Keeping one direction of a positive remainder for a Hulthén potential with exponential terms

(a) A particle in three dimensions has H = −∇² + V with V = −16/(e^r − 1) + 10e^(−r) (ħ²/2m = 1). E₀ is its lowest energy. Compare V with a solvable potential, then improve that bound by the Cauchy–Schwarz inequality.
(b) As in (a), with V = −16/(e^r − 1) + 16e^(−r).

Bounds are rounded outwards (lower ones down, upper ones up). Percentages come from the rounded numbers as printed.

(a) The ground state has no node, so work among s states. On u = rψ, with u(0) = 0, H acts as −u″ + Vu. Put z = 1 − e^(−r) ∈ (0, 1), so that z′ = 1 − z and V = −16/z + 26 − 10z.

With the Hulthén potential V₀ = −16/z, H₀ has levels eₙ = −(16 + (n + 1)²)²/(2n + 2)² while (n + 1)² < 16, and a continuum from −16. It has φ = z e^(−15r/2) at energy e₀ = −289/4 and a gap Δ = 189/4 above it. The remainder P = V − V₀ − 16 is nonnegative,
  V − V₀ − 16 = 10 − 10z = 10(1 − z) ≥ 0
and dropping it gives E₀ ≥ −289/4 + 16 = −225/4.

Keep instead P ≥ |Pφ⟩⟨Pφ|/⟨P⟩ and H₀ ≥ e₀ + Δ(1 − |φ⟩⟨φ|). Their sum exceeds e₀ by at least the lower eigenvalue δ of a 2 × 2 matrix on the span of φ and Pφ, with trace Δ + ⟨P²⟩/⟨P⟩ and determinant Δ⟨P⟩. Averaging over the normalized φ², ⟨zⁿ⁺¹⟩/⟨zⁿ⟩ = (n + 3)/(n + 18), so ⟨z⟩ = 1/6 and ⟨z²⟩ = 2/57. Then
  ⟨P⟩ = ⟨10 − 10z⟩ = 10 − 5/3 = 25/3
  ⟨P²⟩ = ⟨100 − 200z + 100z²⟩ = 100 − 100/3 + 200/57 = 4000/57
  trace = 189/4 + (4000/57)/(25/3) = 4231/76 and determinant = 1575/4
so E₀ ≥ −225/4 + δ = −225/4 + 4231/152 − √((4231/152)² − 1575/4) > −47.9354. From above, φ itself gives E₀ ≤ −225/4 + 25/3 = −575/12 < −47.9166.

Take u = (1 − 5z/12)φ with φ = z e^(−7r), so that u′/φ = 1/z − 53/6 + 15z/4. Averaging over the normalized φ², ⟨zⁿ⁺¹⟩/⟨zⁿ⟩ = (n + 3)/(n + 17), so ⟨1/z²⟩ = 120, ⟨1/z⟩ = 8, ⟨z⟩ = 3/17, ⟨z²⟩ = 2/51 and ⟨z³⟩ = 10/969. Then
  norm = ⟨1 − 5z/6 + 25z²/144⟩ = 1 − 5/34 + 25/3672 = 3157/3672
  kinetic = ⟨1/z² − 53/(3z) + 3079/36 − 265z/4 + 225z²/16⟩ = 120 − 424/3 + 3079/36 − 795/68 + 75/136 = 64939/1224
  potential = ⟨−16/z + 118/3 − 310z/9 + 925z²/72 − 125z³/72⟩ = −128 + 118/3 − 310/51 + 925/1836 − 625/34884 = −548023/5814
and E₀ ≤ (64939/1224 − 548023/5814)/(3157/3672) < −47.9261.

So −47.9354 ≤ E₀ ≤ −47.9261, a gap of 0.019% of the binding energy. Numerically (uncertified) E₀ ≈ −47.92781. On the same scale the lower bounds −56.2500 and −47.9354 miss it by 17% and 0.016%, and the upper bounds −47.9166 and −47.9261 by 0.023% and 0.0036%. The projection recovers 99.9% of what dropping P lost.

(b) Put z = 1 − e^(−r) ∈ (0, 1), so that z′ = 1 − z and V = −16/z + 32 − 16z.

With the Hulthén potential V₀ = −16/z, H₀ has levels eₙ = −(16 + (n + 1)²)²/(2n + 2)² while (n + 1)² < 16, and a continuum from −16. It has φ = z e^(−15r/2) at energy e₀ = −289/4 and a gap Δ = 189/4 above it. The remainder P = V − V₀ − 16 is nonnegative,
  V − V₀ − 16 = 16 − 16z = 16(1 − z) ≥ 0
and dropping it gives E₀ ≥ −289/4 + 16 = −225/4.

Averaging over the normalized φ², ⟨zⁿ⁺¹⟩/⟨zⁿ⟩ = (n + 3)/(n + 18), so ⟨z⟩ = 1/6 and ⟨z²⟩ = 2/57. Then
  ⟨P⟩ = ⟨16 − 16z⟩ = 16 − 8/3 = 40/3
  ⟨P²⟩ = ⟨256 − 512z + 256z²⟩ = 256 − 256/3 + 512/57 = 10240/57
  trace = 189/4 + (10240/57)/(40/3) = 4615/76 and determinant = 630
so E₀ ≥ −225/4 + δ = −225/4 + 4615/152 − √((4615/152)² − 630) > −42.972. From above, φ itself gives E₀ ≤ −225/4 + 40/3 = −515/12 < −42.916.

Take u = (1 − z/3)φ with φ = z e^(−7r), so that u′/φ = 1/z − 26/3 + 3z. Averaging over the normalized φ², ⟨zⁿ⁺¹⟩/⟨zⁿ⟩ = (n + 3)/(n + 17), so ⟨1/z²⟩ = 120, ⟨1/z⟩ = 8, ⟨z⟩ = 3/17, ⟨z²⟩ = 2/51 and ⟨z³⟩ = 10/969. Then
  norm = ⟨1 − 2z/3 + z²/9⟩ = 1 − 2/17 + 2/459 = 407/459
  kinetic = ⟨1/z² − 52/(3z) + 730/9 − 52z + 9z²⟩ = 120 − 416/3 + 730/9 − 156/17 + 6/17 = 8204/153
  potential = ⟨−16/z + 128/3 − 352z/9 + 128z²/9 − 16z³/9⟩ = −128 + 128/3 − 352/51 + 256/459 − 160/8721 = −15680/171
and E₀ ≤ (8204/153 − 15680/171)/(407/459) < −42.939.

So −42.972 ≤ E₀ ≤ −42.939, a gap of 0.077% of the binding energy. Numerically (uncertified) E₀ ≈ −42.9457. On the same scale the lower bounds −56.250 and −42.972 miss it by 31% and 0.061%, and the upper bounds −42.916 and −42.939 by 0.069% and 0.016%. The projection recovers 99.8% of what dropping P lost.